Anticommutation bounds for the Kitaev–Ising model on a 10-site fragment of the honeycomb lattice

With Pauli matrices X, Y, Z on 10 sites, H is the sum of
−ZᵢZⱼ − 3XᵢXⱼ on i–j = 3–4, 6–8, 7–9
−ZᵢZⱼ − 3YᵢYⱼ on i–j = 1–3, 4–6, 5–7, 8–10
−4ZᵢZⱼ on i–j = 2–4, 3–5, 7–8
Bound its lowest eigenvalue E₀.

Bounds, including those on the stars' eigenvalues, are rounded outwards (lower ones down, upper ones up). Percentages come from the printed bounds.

The 17 terms alone give E₀ ≥ −7×1 − 7×3 − 3×4 = −40. If strings P anticommute in pairs, (Σ cP)² = Σ c². Split H into such groups, and add up their minima:
  −3X₃X₄ − 3Y₁Y₃ − 4Z₃Z₅ ≥ −√34
  −3X₆X₈ − 3Y₈Y₁₀ − 4Z₇Z₈ ≥ −√34
  −3X₇X₉ − 3Y₅Y₇ ≥ −√18
  −3Y₄Y₆ − 4Z₂Z₄ ≥ −5
  the 7 terms left, one by one, ≥ −7
So E₀ ≥ −7×1 − 2×√34 − √18 − 5 ≥ −27.905.

Halving some terms between two groups does better:
  −Z₃Z₄ ≥ −1
  −1.5X₃X₄ − 3Y₁Y₃ − 4Z₃Z₅ ≥ −√27.25
  −1.5X₃X₄ − 3Y₄Y₆ − 4Z₂Z₄ ≥ −√27.25
  −Z₆Z₈ − 1.5Y₈Y₁₀ ≥ −√3.25
  −1.5X₆X₈ − Z₄Z₆ ≥ −√3.25
  −1.5X₆X₈ − 1.5Y₈Y₁₀ − 2Z₇Z₈ ≥ −√8.5
  −Z₇Z₉ − 1.5Y₅Y₇ ≥ −√3.25
  −1.5X₇X₉ − Z₅Z₇ ≥ −√3.25
  −1.5X₇X₉ − 1.5Y₅Y₇ − 2Z₇Z₈ ≥ −√8.5
  −Z₁Z₃ ≥ −1
  −Z₈Z₁₀ ≥ −1
So E₀ ≥ −3×1 − 2×√27.25 − 4×√3.25 − 2×√8.5 ≥ −26.483.

Or split H into stars, each with half of each of one site's bonds. Their lowest eigenvalues are at least −2 for {1,2,9,10}, −3.779 for {3,4,7,8}, −3.001 for {5} and −2.68 for {6}, so E₀ ≥ −28.797.

From above, take a stabilizer state with Z₃Z₄ = Z₆Z₈ = Z₇Z₉ = Z₁Z₃ = Z₄Z₆ = Z₅Z₇ = Z₈Z₁₀ = Z₂Z₄ = Z₃Z₅ = +1. Then Z₇Z₈ = Z₃Z₄·Z₆Z₈·Z₄Z₆·Z₅Z₇·Z₃Z₅ = +1. The other 7 terms average 0, as each anticommutes with one of these (X₃X₄ with Z₁Z₃, X₆X₈ with Z₄Z₆, X₇X₉ with Z₅Z₇, Y₁Y₃ with Z₃Z₄, Y₄Y₆ with Z₃Z₄, Y₅Y₇ with Z₇Z₉, Y₈Y₁₀ with Z₆Z₈). So E₀ ≤ −3×4 − 7×1 = −19.

Diagonalization certifies −24.22439 ≤ E₀ ≤ −24.22438. Relative to that upper bound, the groups are 9.3% off, the stars 19% and the stabilizer state 22%. A moment bound minimizes ⟨H⟩ requiring only ⟨O†O⟩ ≥ 0, for O in the span of 1 and:
  the 30 single Paulis (81 moments after symmetry): no gain over −40
  the 17 terms, knowing only which anticommute (Lovász): E₀ ≥ −25.576, 5.6% off
  the terms, with their true products (129 moments): E₀ ≥ −25.576, 5.6% off
  + all strings on a site or bond (432 moments, 0.1 s): E₀ ≥ −24.610, 1.6% off
  + products of touching terms (822 moments, 0.4 s): E₀ ≥ −24.275, 0.21% off
  + products of any two terms (1887 moments, 3 s): E₀ ≥ −24.22506, 0.0028% off

Uncertified means of each type of term:
term | Lovász | last relaxation | a ground state
ZZ on 3–4, 6–8, 7–9 | 0.806 | 0.750 | 0.750
XX | 0.462 | 0.441 | 0.441
ZZ on 1–3, 4–6, 5–7, … | 0.868 | 0.839 | 0.839
YY | 0.576 | 0.497 | 0.497
ZZ on 2–4, 3–5, 7–8 | 0.718 | 0.724 | 0.724